Testing ten moments of five fermion modes

The c are fermion operators, and n = c†c. Does any state have these means?
  (a) ⟨n₁n₃⟩ = 0.2, ⟨n₂n₄⟩ = 0.18, ⟨n₃n₅⟩ = 0.18, ⟨n₄n₅⟩ = 0.08, ⟨n₃c†₁c₅⟩ = 0, ⟨n₄c†₂c₅⟩ = 0.12, ⟨n₅c†₃c₄⟩ = −0.12, ⟨c†₁c†₃c₄c₂⟩ = 0, ⟨c†₁c†₃c₅c₄⟩ = 0.1, ⟨c†₂c†₄c₅c₃⟩ = 0.18
  (b) ⟨n₁n₃⟩ = 0.1, ⟨n₂n₄⟩ = 0.4, ⟨n₃n₅⟩ = 0.42, ⟨n₄n₅⟩ = 0.4, ⟨n₃c†₁c₅⟩ = 0.04, ⟨n₄c†₂c₅⟩ = 0.4, ⟨n₅c†₃c₄⟩ = −0.06, ⟨c†₁c†₃c₄c₂⟩ = −0.1, ⟨c†₁c†₃c₅c₄⟩ = 0, ⟨c†₂c†₄c₅c₃⟩ = −0.04
  (c) ⟨n₁n₃⟩ = 0.12, ⟨n₂n₄⟩ = 0.32, ⟨n₃n₅⟩ = 0.12, ⟨n₄n₅⟩ = 0.02, ⟨n₃c†₁c₅⟩ = 0.02, ⟨n₄c†₂c₅⟩ = 0.02, ⟨n₅c†₃c₄⟩ = −0.02, ⟨c†₁c†₃c₄c₂⟩ = 0.18, ⟨c†₁c†₃c₅c₄⟩ = 0.02, ⟨c†₂c†₄c₅c₃⟩ = −0.08
  (d) ⟨n₁n₃⟩ = 0.2, ⟨n₂n₄⟩ = 0.36, ⟨n₃n₅⟩ = 0.16, ⟨n₄n₅⟩ = 0.36, ⟨n₃c†₁c₅⟩ = 0, ⟨n₄c†₂c₅⟩ = −0.36, ⟨n₅c†₃c₄⟩ = 0.24, ⟨c†₁c†₃c₄c₂⟩ = −0.1, ⟨c†₁c†₃c₅c₄⟩ = 0, ⟨c†₂c†₄c₅c₃⟩ = 0.24

(a) For A = x₁·c₃c₁ + x₂·c₄c₂ + x₃·c₅c₃ + x₄·c₅c₄ with real x, every state has ⟨A†A⟩ = xᵀMx ≥ 0 (the D condition). Here Mᵢⱼ is the real part of ⟨Oᵢ†Oⱼ⟩, for the operators O in A. The given means are real, so the adjoint of each operator has the same mean:
  M₁₁ = ⟨n₁n₃⟩; M₁₂ = ⟨c†₁c†₃c₄c₂⟩; M₁₃ = −⟨n₃c†₁c₅⟩; M₁₄ = ⟨c†₁c†₃c₅c₄⟩
  M₂₂ = ⟨n₂n₄⟩; M₂₃ = ⟨c†₂c†₄c₅c₃⟩; M₂₄ = −⟨n₄c†₂c₅⟩
  M₃₃ = ⟨n₃n₅⟩; M₃₄ = ⟨n₅c†₃c₄⟩
  M₄₄ = ⟨n₄n₅⟩
With the given numbers, M = [[0.2, 0, 0, 0.1], [0, 0.18, 0.18, −0.12], [0, 0.18, 0.18, −0.12], [0.1, −0.12, −0.12, 0.08]]. No principal 2 × 2 minor is negative. Completing squares,
  50xᵀMx = (5/2)(2x₁ + x₄)² + (3/2)(−4x₂ − 4x₃ + x₄)² − 15(x₂ + x₃)².

The squared forms are independent, so a negative coefficient makes xᵀMx negative for some x, and no state has these means. For example, A = c₃c₁ − c₄c₂ − c₅c₃ − 2c₅c₄ demands ⟨n₁n₃⟩ + ⟨n₂n₄⟩ + ⟨n₃n₅⟩ + 4⟨n₄n₅⟩ + 2⟨n₃c†₁c₅⟩ − 4⟨n₄c†₂c₅⟩ + 4⟨n₅c†₃c₄⟩ − 2⟨c†₁c†₃c₄c₂⟩ − 4⟨c†₁c†₃c₅c₄⟩ + 2⟨c†₂c†₄c₅c₃⟩ ≥ 0, but 0.2 + 0.18 + 0.18 + 4·0.08 − 4·0.12 + 4·(−0.12) − 4·0.1 + 2·0.18 = −0.12.

(b) With the given numbers, M = [[0.1, −0.1, −0.04, 0], [−0.1, 0.4, −0.04, −0.4], [−0.04, −0.04, 0.42, −0.06], [0, −0.4, −0.06, 0.4]]. Completing squares,
  50xᵀMx = (1/5)(5x₁ − 5x₂ − 2x₃)² + (1/15)(15x₂ − 4x₃ − 20x₄)² + (1/4305)(287x₃ − 125x₄)² − (2955/287)x₄².

No state has these means: A = c₃c₁ + c₄c₂ + c₅c₄ demands ⟨n₁n₃⟩ + ⟨n₂n₄⟩ + ⟨n₄n₅⟩ − 2⟨n₄c†₂c₅⟩ + 2⟨c†₁c†₃c₄c₂⟩ + 2⟨c†₁c†₃c₅c₄⟩ ≥ 0, but 0.1 + 0.4 + 0.4 − 2·0.4 + 2·(−0.1) = −0.1.

(c) With the given numbers, M = [[0.12, 0.18, −0.02, 0.02], [0.18, 0.32, −0.08, −0.02], [−0.02, −0.08, 0.12, −0.02], [0.02, −0.02, −0.02, 0.02]]. Completing squares,
  50xᵀMx = (x₁ − x₂ − x₃ + x₄)² + 5(x₁ + 2x₂)² + 5(−x₂ + x₃)² − 10x₂².

No state has these means: A = c₃c₁ − c₄c₂ − c₅c₃ − 2c₅c₄ demands ⟨n₁n₃⟩ + ⟨n₂n₄⟩ + ⟨n₃n₅⟩ + 4⟨n₄n₅⟩ + 2⟨n₃c†₁c₅⟩ − 4⟨n₄c†₂c₅⟩ + 4⟨n₅c†₃c₄⟩ − 2⟨c†₁c†₃c₄c₂⟩ − 4⟨c†₁c†₃c₅c₄⟩ + 2⟨c†₂c†₄c₅c₃⟩ ≥ 0, but 0.12 + 0.32 + 0.12 + 4·0.02 + 2·0.02 − 4·0.02 + 4·(−0.02) − 2·0.18 − 4·0.02 + 2·(−0.08) = −0.08.

(d) With the given numbers, M = [[0.2, −0.1, 0, 0], [−0.1, 0.36, 0.24, 0.36], [0, 0.24, 0.16, 0.24], [0, 0.36, 0.24, 0.36]]. Completing squares,
  50xᵀMx = (5/2)(2x₁ − x₂)² + 2(3x₂ + 2x₃ + 3x₄)² − (5/2)x₂².

No state has these means: A = c₃c₁ + 2c₄c₂ − c₅c₃ − c₅c₄ demands ⟨n₁n₃⟩ + 4⟨n₂n₄⟩ + ⟨n₃n₅⟩ + ⟨n₄n₅⟩ + 2⟨n₃c†₁c₅⟩ + 4⟨n₄c†₂c₅⟩ + 2⟨n₅c†₃c₄⟩ + 4⟨c†₁c†₃c₄c₂⟩ − 2⟨c†₁c†₃c₅c₄⟩ − 4⟨c†₂c†₄c₅c₃⟩ ≥ 0, but 0.2 + 4·0.36 + 0.16 + 0.36 + 4·(−0.36) + 2·0.24 + 4·(−0.1) − 4·0.24 = −0.16.